Entropy of the five-colouring problem on the square lattice

The infinite square lattice has a site at each integer (x,y). Bonds join sites that differ by (1,0) or (0,1). Each site has one of the colours a, b, c, d, e, and δᵢⱼ is 1 for equal colours and 0 otherwise. The Boltzmann weight has a factor (1 − δᵢⱼ) for each bond. Bound κ = lim Z^(1/N), where Z sums these weights on a rectangle of N sites with free boundaries. The entropy per site is ln κ.

Bounds are rounded outwards (lower ones down, upper ones up). Gaps and percentages come from the printed numbers.

Let λₙ and μₙ be the growth factors of Z per row on an open strip and on a cylinder, with rows of n sites. Building Z column by column instead uses a matrix S that is symmetric, because the weights are mirror symmetric. Rayleigh's principle for S, with half of a strip as trial vector, gives κ^(n−m) ≥ λₙ/λₘ for odd m < n, and tr Sⁿ gives κⁿ ≤ μₙ for even n (Calkin–Wilf).

Each growth factor is the top eigenvalue of a transfer matrix T. Rows equivalent under spatial symmetry or any permutation of the states form one class. Entry (i, j) sums the weights of all rows of class j that can follow one of class i. Rows that are forbidden, or that nothing can follow, are left out.

Strip of 1, on a alone: λ₁ = 4.
Strip of 2, on ab alone: λ₂ = 13. Closing it changes nothing, so μ₂ = λ₂.
Strip of 3, on aba, abc: T = [13 30; 10 32], so λ₃ = (45 + √1561)/2 ≈ 42.255.
Cylinder of 3, on abc alone: μ₃ = 32.
Strip of 4, on abab, abac, abca, abcd: T = [13 60 21 48; 10 56 23 50; 7 46 32 50; 8 50 25 53] has the characteristic factor x³ − 153x² + 2197x − 6434, so λ₄ ≈ 137.34.
Cylinder of 4, on abab, abac, abcd: T = [13 60 48; 10 56 50; 8 50 53] has the characteristic factor x² − 121x + 780, so μ₄ = (121 + √11521)/2 ≈ 114.17.

Each eigenvalue lies between a Rayleigh quotient and the largest ratio (Tv)ᵢ/vᵢ of a positive vector (Collatz–Wielandt), and what follows uses those enclosures unrounded, or the exact values. The table takes the best m, and gives the least gap so far in ln κ over the entropy, Δ ≈ 1.18 per site. The time at n = 5 includes finding μ₅.
n | m | κ ≥ | κ ≤ | gap/Δ | time
2 | 1 | 3.2500 | 3.6056 | 8.8% | <0.01 s
3 | 1 | 3.2501 | – | 8.8% | <0.01 s
4 | 3 | 3.2504 | 3.2688 | 0.48% | 0.02 s
5 | 3 | 3.2504 | – | 0.48% | 0.08 s
6 | 5 | 3.2504 | 3.2520 | 0.042% | 0.7 s
7 | 5 | 3.2504 | – | 0.042% | 0.7 s
8 | 7 | 3.25040 | 3.25057 | 0.0044% | 19 s

Parity matters here: μ₃^(1/3) = 3.175 is below κ.

Altogether 1.178778 ≤ ln κ ≤ 1.178831. Averaging each interaction independently, like Pauling, gives κ ≈ 5 × (4/5)² = 3.2000, whose logarithm lies 1.3% of Δ below the lower bound.